Three lower bounds compared for a hindered plane rotor

(a) A plane rotor has H = −d²/dθ² + V with V = (1/2) cos θ + (1/4) cos 2θ, on 2π-periodic functions and in units of its rotational constant. E₀ is its lowest energy. Bound E₀ by a solvable potential, by a factorization and by Temple's inequality.
(b) As in (a), with V = cos θ + (1/4) cos 2θ.

Bounds are rounded outwards (lower ones down, upper ones up), and energy variances are rounded up. Gaps, percentages and ratios of misses come from the rounded numbers as printed.

(a) The ground state has no node, so work among states even in θ. With c = cos θ ∈ [−1, 1], V = c²/2 + c/2 − 1/4.

Without V, level n is n². Since
  V + 3/8 = c²/2 + c/2 + 1/8 = (1/2)(c + 1/2)² ≥ 0
min–max gives E₀ ≥ −3/8.

For real W(θ), integrating ‖ψ′ + Wψ‖² by parts gives H = A†A + U, with A = d/dθ + W and U = V + W′ − W². As A†A ≥ 0, E₀ ≥ inf U, and a number lies under U if the difference can be written with no negative term. With W = (bc + a) sin θ, U = b²c⁴ + 2abc³ + (a² − b² + 2b + 1/2)c² + (−2ab + a + 1/2)c − a² − b − 1/4, and inf U is largest near a = −0.356 and b = −0.242. For W = (−6c/25 − 9/25) sin θ,
  W′ = −12c²/25 − 9c/25 + 6/25 and W² = −36c⁴/625 − 108c³/625 − 9c²/125 + 108c/625 + 81/625
  U = 36c⁴/625 + 108c³/625 + 23c²/250 − 41c/1250 − 349/2500
  U + 29/200 = (c − 1/6)²[(c + 1)(36c/625 + 84/625) + 1/150] + (1/75)(c + 1/3)² ≥ 0
so E₀ ≥ −29/200 = −0.145.

Let E₁ be the next level in this sector. Without V, level n is n². Since
  V + 3/8 = c²/2 + c/2 + 1/8 = (1/2)(c + 1/2)² ≥ 0
min–max gives E₁ ≥ 1 − 3/8 = 5/8. If E₁ ≥ ρ, then (H − E₀)(H − ρ) ≥ 0, so a state of mean energy η < ρ and variance σ² gives Temple's bounds η − σ²/(ρ − η) ≤ E₀ ≤ η.

For ψ = 1 − 2c/5 − 2c²/25, Hψ = −c⁴/25 − 6c³/25 + c/5 − 9/100. Averaging over the normalized measure, ⟨cⁿ⁺²⟩/⟨cⁿ⟩ = (n + 1)/(n + 2) and odd moments vanish, so ⟨c²⟩ = 1/2, ⟨c⁴⟩ = 3/8, ⟨c⁶⟩ = 5/16 and ⟨c⁸⟩ = 35/128. Then
  ‖ψ‖² = ⟨4c⁴/625 + 8c³/125 − 4c/5 + 1⟩ = 3/1250 + 1 = 1253/1250
  (ψ, Hψ) = ⟨2c⁶/625 + 22c⁵/625 + 7c⁴/125 − 32c³/125 − 91c²/1250 + 59c/250 − 9/100⟩ = 1/1000 + 21/1000 − 91/2500 − 9/100 = −261/2500
  ‖Hψ‖² = ⟨c⁸/625 + 12c⁷/625 + 36c⁶/625 − 2c⁵/125 − 111c⁴/1250 + 27c³/625 + c²/25 − 9c/250 + 81/10000⟩ = 7/16000 + 9/500 − 333/10000 + 1/50 + 81/10000 = 1059/80000
so η = (−261/2500)/(1253/1250) = −261/2506 and σ² = (1059/80000)/(1253/1250) − (261/2506)² < 0.00236. Thus E₀ ≥ −261/2506 − 0.00236/(5/8 + 261/2506) > −0.10739.

So −0.10739 ≤ E₀ ≤ −0.10415, a gap of 1.2% of the zero-point energy (0.270). Numerically (uncertified) E₀ ≈ −0.104568. On the same scale the lower bounds −0.37500, −0.14500 and −0.10739 miss it by 100%, 15% and 1.0%, and the upper by 0.15%. Here Temple's inequality comes 0.040432/0.002822 ≈ 14 times closer than the factorization.

(b) With c = cos θ ∈ [−1, 1], V = c²/2 + c − 1/4.

Without V, level n is n². Since
  V + 3/4 = c²/2 + c + 1/2 = (1/2)(c + 1)² ≥ 0
min–max gives E₀ ≥ −3/4.

With W = (bc + a) sin θ, U = b²c⁴ + 2abc³ + (a² − b² + 2b + 1/2)c² + (−2ab + a + 1)c − a² − b − 1/4, and inf U is largest near a = −0.626 and b = −0.260. For W = (−7c/25 − 16/25) sin θ,
  W′ = −14c²/25 − 16c/25 + 7/25 and W² = −49c⁴/625 − 224c³/625 − 207c²/625 + 224c/625 + 256/625
  U = 49c⁴/625 + 224c³/625 + 339c²/1250 + c/625 − 949/2500
  U + 39/100 = (c + 1)[c²(49c/625 + 7/25) + (13/1250 − 11c/1250)] ≥ 0
so E₀ ≥ −39/100 = −0.39.

Without V, level n is n². Since
  V + 3/4 = c²/2 + c + 1/2 = (1/2)(c + 1)² ≥ 0
min–max gives E₁ ≥ 1 − 3/4 = 1/4.

For ψ = 1 − 7c/10 + c²/20, Hψ = c⁴/40 − 3c³/10 − c²/80 + 19c/40 − 7/20. Averaging over the normalized measure, ⟨cⁿ⁺²⟩/⟨cⁿ⟩ = (n + 1)/(n + 2) and odd moments vanish, so ⟨c²⟩ = 1/2, ⟨c⁴⟩ = 3/8, ⟨c⁶⟩ = 5/16 and ⟨c⁸⟩ = 35/128. Then
  ‖ψ‖² = ⟨c⁴/400 − 7c³/100 + 59c²/100 − 7c/5 + 1⟩ = 3/3200 + 59/200 + 1 = 4147/3200
  (ψ, Hψ) = ⟨c⁶/800 − 13c⁵/400 + 15c⁴/64 − 107c³/400 − 29c²/80 + 18c/25 − 7/20⟩ = 1/2560 + 45/512 − 29/160 − 7/20 = −567/1280
  ‖Hψ‖² = ⟨c⁸/1600 − 3c⁷/200 + 143c⁶/1600 + c⁵/32 − 387c⁴/1280 + 317c³/1600 + 15c²/64 − 133c/400 + 49/400⟩ = 7/40960 + 143/5120 − 1161/10240 + 15/128 + 49/400 = 31623/204800
so η = (−567/1280)/(4147/3200) = −2835/8294 and σ² = (31623/204800)/(4147/3200) − (2835/8294)² < 0.00232. Thus E₀ ≥ −2835/8294 − 0.00232/(1/4 + 2835/8294) > −0.3458.

So −0.3458 ≤ E₀ ≤ −0.3418, a gap of 0.98% of the zero-point energy (0.408). Numerically (uncertified) E₀ ≈ −0.34210. On the same scale the lower bounds −0.7500, −0.3900 and −0.3458 miss it by 100%, 12% and 0.91%, and the upper by 0.074%. Here Temple's inequality comes 0.0479/0.0037 ≈ 13 times closer than the factorization.